The monomer–dimer gas on a two-dimensional net with coordination 3, 4 and 5

The infinite net has sites A, B, C and D in each cell (r₁,r₂). The bonds are A–A(0,1), A–B, A–D, A–D(0,−1), B–B(0,1), B–C(−1,0), C–C(0,1), C–D and their translates, where a bare letter means cell 0. Dimers cover bonds, no two sharing a site, with activity z = 2. Bound the pressure p = lim (ln Z)/N per site.

Bounds are rounded outwards (lower ones down, upper ones up). Gaps and percentages come from the printed numbers.

By Heilmann–Lieb the matching polynomial's roots are real, with squares x ≤ 4(5 − 1) = 16. So p is the mean of g(x) = ½ ln(1 + 2x), whose derivatives alternate in sign. By Godsil, ⟨xᵏ⟩ counts closed walks of length 2k on the tree of self-avoiding paths.

From A, the paths of 1, 2, … steps number 5, 15, 41, 116, 322, and the closed walks of 2, 4, … steps 5, 5² + 2×4 + 3 + 2×2 = 40, 5³ + 2×5×15 + 2×4² + 3² + 2×2² + 41 = 365, then 3547 and 35758.
From B, the paths of 1, 2, … steps number 4, 13, 40, 108, 304, and the closed walks of 2, 4, … steps 4, 4² + 4 + 3×3 = 29, 4³ + 2×4×13 + 4² + 3×3² + 40 = 251, then 2360 and 23259.
From C, the paths of 1, 2, … steps number 4, 11, 34, 104, 300, and the closed walks of 2, 4, … steps 4, 4² + 3×3 + 2 = 27, 4³ + 2×4×11 + 3×3² + 2² + 34 = 217, then 1916 and 17965.
From D, the paths of 1, 2, … steps number 3, 11, 33, 94, 264, and the closed walks of 2, 4, … steps 3, 3² + 2×4 + 3 = 20, 3³ + 2×3×11 + 2×4² + 3² + 33 = 167, then 1541 and 15024.
With one ring of 3 bonds per cell, the mean first departs from that on the tree of all non-reversing paths at k = 3: 503/2 − 6×1/4 = 250.

For k = 0, 1, …, the moments mₖ = ⟨xᵏ⟩ begin 1, 4, 29, 250, 2341, 46003/2, 233177, 2415942. The means of (16 − x)xᵏ begin 12, 35, 214, 1659, 28909/2, 134847.

A Gauss, Radau or Lobatto rule replaces the spectrum by a few weighted nodes with the same moments up to order K, fixing none, one or both ends of x's range as nodes. The others are the roots of a polynomial that is orthogonal under the weight which vanishes at those ends. The rule integrates a Hermite interpolant of g, whose remainder has one sign, so rules with a node at 0 give lower bounds and the others upper bounds.
K = 1: Lobatto gives (3/4) g(0) + (1/4) g(16), so p ≥ 0.437.
   Gauss gives g(4), so p ≤ 1.099.
K = 2: Radau gives (13/29) g(0) + (16/29) g(29/4), so p ≥ 0.756.
   Radau gives (144/157) g(35/12) + (13/157) g(16) ≈ 0.8813 + 0.1448, so p ≤ 1.027.
K = 3: Lobatto gives 0.3922 g(0) + 0.57905 g(214/35) + (159/5536) g(16) ≈ 0 + 0.7477 + 0.0502, so p ≥ 0.797.
   Gauss, from the roots of 13x² − 134x + 159, gives 0.6524 g((67 − √2422)/13) + 0.3476 g((67 + √2422)/13) ≈ 0.430 + 0.511, so p ≤ 0.941.
K = 4: Radau, from the roots of 159x² − 2114x + 5389, gives 0.2865 g(0) + 0.4725 g(3.438) + 0.2410 g(9.857) ≈ 0 + 0.4876 + 0.3652, so p ≥ 0.852.
   Radau, from the roots of 1343x² − 12418x + 12269, gives 0.60012 g(1.1248) + 0.39007 g(8.1216) + 0.009810 g(16) ≈ 0.3536 + 0.5553 + 0.0172, so p ≤ 0.927.
K = 5: Lobatto, from the roots of 24538x² − 301763x + 681964, gives 0.2633 g(0) + 0.4555 g(2.984) + 0.27794 g(9.3138) + 0.003255 g(16) ≈ 0 + 0.4421 + 0.4137 + 0.0057, so p ≥ 0.861.
   Gauss, from the roots of 3088x³ − 50151x² + 198402x − 111229, gives 0.4684 g(0.6691) + 0.3526 g(5.180) + 0.17901 g(10.391) ≈ 0.1989 + 0.4284 + 0.2758, so p ≤ 0.904.
K = 6: Radau, from the roots of 222458x³ − 4262484x² + 22930010x − 30030867, gives 0.2101 g(0) + 0.3783 g(1.936) + 0.2716 g(6.504) + 0.1400 g(10.72) ≈ 0 + 0.2995 + 0.3585 + 0.2178, so p ≥ 0.875.
   Radau, from the roots of 5745990x³ − 87831244x² + 318439574x − 156841357, gives 0.4393 g(0.5826) + 0.35193 g(4.6699) + 0.2077 g(10.03) + 0.001053 g(16) ≈ 0.1697 + 0.4111 + 0.3165 + 0.0018, so p ≤ 0.900.

Gaps are relative to the last row's midpoint, p ≈ 0.886, and some odd K are skipped.
K | p ≥ | p ≤ | gap/p
6 | 0.875 | 0.900 | 2.8%
7 | 0.878 | 0.892 | 1.6%
8 | 0.8824 | 0.8905 | 0.91%
10 | 0.8847 | 0.8877 | 0.34%
12 | 0.8855 | 0.8867 | 0.14%
14 | 0.88583 | 0.88625 | 0.047%
15 | 0.88586 | 0.88613 | 0.030%
These rules and 15 exact moments took 2 s. The Mayer series begins 4 − 29 + 1000/3 − 4682 ≈ −4374, with growing terms. Over a range of z, K = 8 gives:
z | p ≥ | p ≤
1/2 | 0.45461 | 0.45484
1 | 0.6519 | 0.6538
2 | 0.8824 | 0.8905
4 | 1.137 | 1.161
8 | 1.407 | 1.459
20 | 1.776 | 1.882

The covered share of the sites is ρ = ⟨zx/(1 + zx)⟩. Its derivatives in x alternate too, and the rules without the top node are Padé approximants. These are the first few.
ρ ≤ 4z/(1 + 4z) ≤ 0.8889
ρ ≥ 16z/(4 + 29z) ≥ 0.5161
ρ ≤ (52z + 159z²)/(13 + 134z + 159z²) ≤ 0.8070
ρ ≥ (636z + 3845z²)/(159 + 2114z + 5389z²) ≥ 0.6418
ρ ≤ (12352z + 111052z² + 111229z³)/(3088 + 50151z + 198402z² + 111229z³) ≤ 0.7605
K = 15 gives 0.7169 ≤ ρ ≤ 0.7187. The Bethe approximation, which ignores rings, gives p ≈ 0.8876, and that lies 0.17% of p above the upper bound.